Building Bazley's bound for ¹A₁g, ³E₁u and ¹E₂g in two electrons on six charges 1/3 (regular hexagon, R = 5 bohr)

Two electrons move in the continuum around fixed point charges: X(1), X(2), X(3), X(4), X(5) and X(6) go round a regular hexagon of side R, where R = 5. In atomic units Ĥ = h₁ + h₂ + 1/r₁₂, with h = −∇²/2 − (1/3)/r_X(1) − (1/3)/r_X(2) − (1/3)/r_X(3) − (1/3)/r_X(4) − (1/3)/r_X(5) − (1/3)/r_X(6). Energies omit the Coulomb energy among the centres, 6·(1/9)/5 + 6·(1/9)/8.66 + 3·(1/9)/10 ≈ 0.244. The point group is D6h, with X(1) at (5.00, 0, 0) and the others placed by symmetry. In each of the sectors ¹A₁g (totally symmetric), ³E₁u (transforming like x) and ¹E₂g (transforming like x² − y²), the levels are E₀ ≤ E₁ ≤ …, with each multiplet counted once. Which configurations carry the lower bound on E₀?

Bounds are rounded outwards (lower ones down, upper ones up), and M's diagonal is rounded up with a margin. Gaps and percentages come from the printed numbers.

The states of h below −0.107 are counted by the eigenvalues above 1 of its Birman–Schwinger kernel. Expanding that in 1224 Sturmians, with a bound on the rest, shows that eigenvalue number 24 is at most 0.963, so there are only 23: 4×a₁g + 3×e₁u + 2×e₂g + 3×a₂u + e₁g + b₁u + b₂u + e₂u. Gaussian orbitals |i⟩ approximate those, and e₁g + a₁g + b₁u + e₁u + b₂u more, marked °, allow for correlation. Bounds on their residuals prove h ≥ Σ eᵢ|i⟩⟨i| − 0.107(1 − P), where P projects on all 30. These are the main ones used below, with their radius about the centre of charge and their e:

orbital | √⟨r²⟩ | e
1a₁g | 4.81 | −0.3414
1e₁u | 5.66 | −0.2922
1e₂g | 6.58 | −0.2238
1a₂u | 6.36 | −0.2160
2a₁g | 7.3 | −0.1930
1e₁g | 8.0 | −0.1665
3a₁g | 8.7 | −0.1611
2e₁u | 10 | −0.1487
1b₂u | 9.2 | −0.1356
2e₂g | 12 | −0.1183
4a₁g | 13 | −0.1156
5a₁g° | 9.3 | −0.0930
4e₁u° | 9.7 | −0.0805

Without repulsion a configuration has its bare energy, the sum of its e. A state with an electron outside P is only known to lie above −0.3414 − 0.107 = −0.4484, a ceiling on every bound from these orbitals. Bazley's projection restores part of the repulsion: by Cauchy–Schwarz, 1/r₁₂ is at least the operator that is (Q r₁₂ Q)⁻¹ on a set Q of configurations and 0 elsewhere, so that replacement lowers every level. A bound is set either by an eigenvalue of the matrix inside Q or by something left outside. Q starts from the lowest configuration. Each later step adds the lowest one outside if that holds the bound down, and otherwise the one that gains most at that step. The first few give a certificate: with their bare energies D on a diagonal and a rounded matrix M ≥ Q r₁₂ Q, completing squares in D + M⁻¹ − x leaves as many negative ones as there are eigenvalues below x. That is done with the exact M⁻¹ and shown rounded, without terms under 0.0005, and rounding M and x can leave it a little below the table's row for the same configurations. The conclusions use each table's last row, and not these short certificates.

¹A₁g has 5·6/2 (a₁g⊗a₁g) + 4·5/2 (e₁u⊗e₁u) + 2·3/2 (e₂g⊗e₂g) + 3·4/2 (a₂u⊗a₂u) + 2·3/2 (e₁g⊗e₁g) + 2·3/2 (b₁u⊗b₁u) + 2·3/2 (b₂u⊗b₂u) + 1·2/2 (e₂u⊗e₂u) = 44 configurations. From above, 128 correlated Gaussians give −0.5300, which leaves 0.1528 to recover from bare (1a₁g)².

added to Q | its bare energy | bound set by | E₀ ≥ | recovered
(1a₁g)² | −0.3414 − 0.3414 = −0.6828 | (1e₁u)² | −0.5844 | 64.4%
(1e₁u)² | −0.2922 − 0.2922 = −0.5844 | 1a₁g 2a₁g | −0.5344 | 97.1%
1a₁g 2a₁g | −0.3414 − 0.1930 = −0.5344 | Q's matrix | −0.5313 | 99.1%
(1a₂u)² | −0.2160 − 0.2160 = −0.4320 | Q's matrix | −0.5311 | 99.3%
1a₁g 5a₁g° | −0.3414 − 0.0930 = −0.4344 | Q's matrix | −0.5310 | 99.3%
1a₁g 3a₁g | −0.3414 − 0.1611 = −0.5025 | Q's matrix | −0.5309 | 99.4%
1a₁g 4a₁g | −0.3414 − 0.1156 = −0.4570 | Q's matrix | −0.5308 | 99.5%
all 44 |  | Q's matrix | −0.5307 | 99.5%

For the first four, with x = −0.532:

rows of M | rows of M⁻¹, to four decimals | diagonal of D + M⁻¹ − x
6.28  −1.94  −1.45  −0.52 | 0.1796  0.0438  0.0254  0.0121 | 0.0288
−1.94  7.15  1.44  −0.10 | 0.0438  0.1559  −0.0206  0.0044 | 0.1035
−1.45  1.44  7.81  −0.09 | 0.0254  −0.0206  0.1366  0.0028 | 0.1342
−0.52  −0.10  −0.09  8.30 | 0.0121  0.0044  0.0028  0.1213 | 0.2213

The quadratic form is about 0.221(v₄ + 0.054v₁ + 0.020v₂ + 0.013v₃)² + 0.134(v₃ + 0.188v₁ − 0.154v₂)² + 0.100(v₂ + 0.473v₁)² + 0.0010v₁². Outside Q nothing is below 1a₁g 3a₁g at −0.5025, so E₀ ≥ −0.532, against the table's −0.5311. Ignoring everything outside Q, (1a₁g)² alone, with its own ⟨r₁₂⟩, would give the false −0.6828 + 1/6.266 ≈ −0.523. Using only M's diagonal would give −0.524, which is 0.0060 above the upper bound.

³E₁u has 5·4 (a₁g⊗e₁u) + 4·2 (e₁u⊗e₂g) + 2·2 (e₂g⊗b₁u) + 2·2 (e₂g⊗b₂u) + 3·2 (a₂u⊗e₁g) + 2·1 (e₁g⊗e₂u) = 44 configurations. From above, 128 correlated Gaussians give −0.5101, which leaves 0.1235 to recover from bare 1a₁g 1e₁u.

added to Q | its bare energy | bound set by | E₀ ≥ | recovered
1a₁g 1e₁u | −0.3414 − 0.2922 = −0.6336 | 1e₁u 1e₂g | −0.5160 | 95.2%
1e₁u 1e₂g | −0.2922 − 0.2238 = −0.5160 | Q's matrix | −0.5124 | 98.1%
1e₁u 2a₁g | −0.2922 − 0.1930 = −0.4852 | Q's matrix | −0.5116 | 98.8%
1a₁g 2e₁u | −0.3414 − 0.1487 = −0.4901 | Q's matrix | −0.5113 | 99.0%
1a₁g 4e₁u° | −0.3414 − 0.0805 = −0.4219 | Q's matrix | −0.5111 | 99.2%
1a₂u 1e₁g | −0.2160 − 0.1665 = −0.3825 | Q's matrix | −0.5110 | 99.3%
1e₁u 4a₁g | −0.2922 − 0.1156 = −0.4078 | Q's matrix | −0.5109 | 99.4%
all 44 |  | Q's matrix | −0.5106 | 99.6%

For the first three, with x = −0.513:

rows of M | rows of M⁻¹, to four decimals | diagonal of D + M⁻¹ − x
8.25  −1.35  −1.61 | 0.1287  0.0196  0.0217 | 0.0081
−1.35  8.09  0.68 | 0.0196  0.1274  −0.0061 | 0.1244
−1.61  0.68  8.95 | 0.0217  −0.0061  0.1161 | 0.1439

The quadratic form is about 0.144(v₃ + 0.150v₁ − 0.043v₂)² + 0.124(v₂ + 0.166v₁)² + 0.0014v₁². Outside Q nothing is below 1a₁g 2e₁u at −0.4901, so E₀ ≥ −0.513, against the table's −0.5116.

¹E₂g has 5·2 (a₁g⊗e₂g) + 4·5/2 (e₁u⊗e₁u) + 4·2 (e₁u⊗b₁u) + 4·2 (e₁u⊗b₂u) + 2·3/2 (e₂g⊗e₂g) + 3·1 (a₂u⊗e₂u) + 2·3/2 (e₁g⊗e₁g) + 1·2/2 (e₂u⊗e₂u) = 46 configurations. From above, 128 correlated Gaussians give −0.4689, which leaves 0.1155 to recover from bare (1e₁u)².

added to Q | its bare energy | bound set by | E₀ ≥ | recovered
(1e₁u)² | −0.2922 − 0.2922 = −0.5844 | 1a₁g 1e₂g | −0.5652 | 16.6%
1a₁g 1e₂g | −0.3414 − 0.2238 = −0.5652 | Q's matrix | −0.4715 | 97.7%
1e₂g 2a₁g | −0.2238 − 0.1930 = −0.4168 | Q's matrix | −0.4707 | 98.4%
1e₁u 2e₁u | −0.2922 − 0.1487 = −0.4409 | Q's matrix | −0.4703 | 98.8%
1e₁u 4e₁u° | −0.2922 − 0.0805 = −0.3727 | Q's matrix | −0.4699 | 99.1%
1e₂g 4a₁g | −0.2238 − 0.1156 = −0.3394 | Q's matrix | −0.4698 | 99.2%
1e₁u 1b₂u | −0.2922 − 0.1356 = −0.4278 | Q's matrix | −0.4698 | 99.2%
all 46 |  | Q's matrix | −0.4695 | 99.5%

For the first three, with x = −0.472:

rows of M | rows of M⁻¹, to four decimals | diagonal of D + M⁻¹ − x
7.38  −2.20  −1.21 | 0.1514  0.0436  0.0175 | 0.0390
−2.20  7.39  0.63 | 0.0436  0.1487  −0.0046 | 0.0555
−1.21  0.63  8.90 | 0.0175  −0.0046  0.1151 | 0.1703

The quadratic form is about 0.170(v₃ + 0.103v₁ − 0.027v₂)² + 0.0554(v₂ + 0.796v₁)² + 0.0021v₁². Outside Q nothing is below 1a₁g 2e₂g at −0.4597, so E₀ ≥ −0.472, against the table's −0.4707. Ignoring everything outside Q, (1e₁u)² alone, with its own ⟨r₁₂⟩, would give the false −0.5844 + 1/7.375 ≈ −0.449. Using only M's diagonal would give −0.460, which is 0.0089 above the upper bound.

Taking out of the full Q every configuration with an orbital of one symmetry lowers the bounds by:

orbitals | ¹A₁g | ³E₁u | ¹E₂g
a₁g | 0.1521 (to bare (1a₁g)²) | 0.1230 (to bare 1a₁g 1e₁u) | 0.0957 (to bare 1a₁g 1e₂g)
e₁u | 0.0537 (to bare (1e₁u)²) | 0.1230 (to bare 1a₁g 1e₁u) | 0.1149 (to bare (1e₁u)²)
e₂g | under 0.0001 | 0.0054 (to bare 1e₁u 1e₂g) | 0.0957 (to bare 1a₁g 1e₂g)
a₂u | 0.0002 | 0.0002 | under 0.0001
e₁g | under 0.0001 | 0.0002 | 0.0001
b₁u | under 0.0001 | under 0.0001 | under 0.0001
b₂u | under 0.0001 | under 0.0001 | under 0.0001
e₂u | under 0.0001 | under 0.0001 | under 0.0001

The full bounds took 18 s. In the vector that attains each (uncertified), the slack comes from the projected repulsion and from replacing h by e. Those two parts reach from the unrounded bound up to that vector's own true energy, and so need not add up to the gap to the Gaussians' upper bound. That gap is also given relative to the ionization energy (the ion's ground energy, from a separate trial function, less this level's upper bound: −0.341 + 0.530 = 0.189 for ¹A₁g, −0.341 + 0.510 = 0.169 for ³E₁u, −0.341 + 0.468 = 0.127 for ¹E₂g).

sector | leading weights | true − projected repulsion | ⟨h₁ + h₂⟩ − bare | gap
¹A₁g | (1a₁g)² 0.761, (1e₁u)² 0.177, 1a₁g 2a₁g 0.055 | 0.1260 − 0.1253 = 0.0007 | 0.0002 | 0.0007 (0.37%)
³E₁u | 1a₁g 1e₁u 0.931, 1e₁u 1e₂g 0.028, 1e₁u 2a₁g 0.025 | 0.1140 − 0.1135 = 0.0005 | 0.0002 | 0.0005 (0.30%)
¹E₂g | (1e₁u)² 0.579, 1a₁g 1e₂g 0.387, 1e₁u 2e₁u 0.014 | 0.1029 − 0.1024 = 0.0005 | 0.0002 | 0.0006 (0.47%)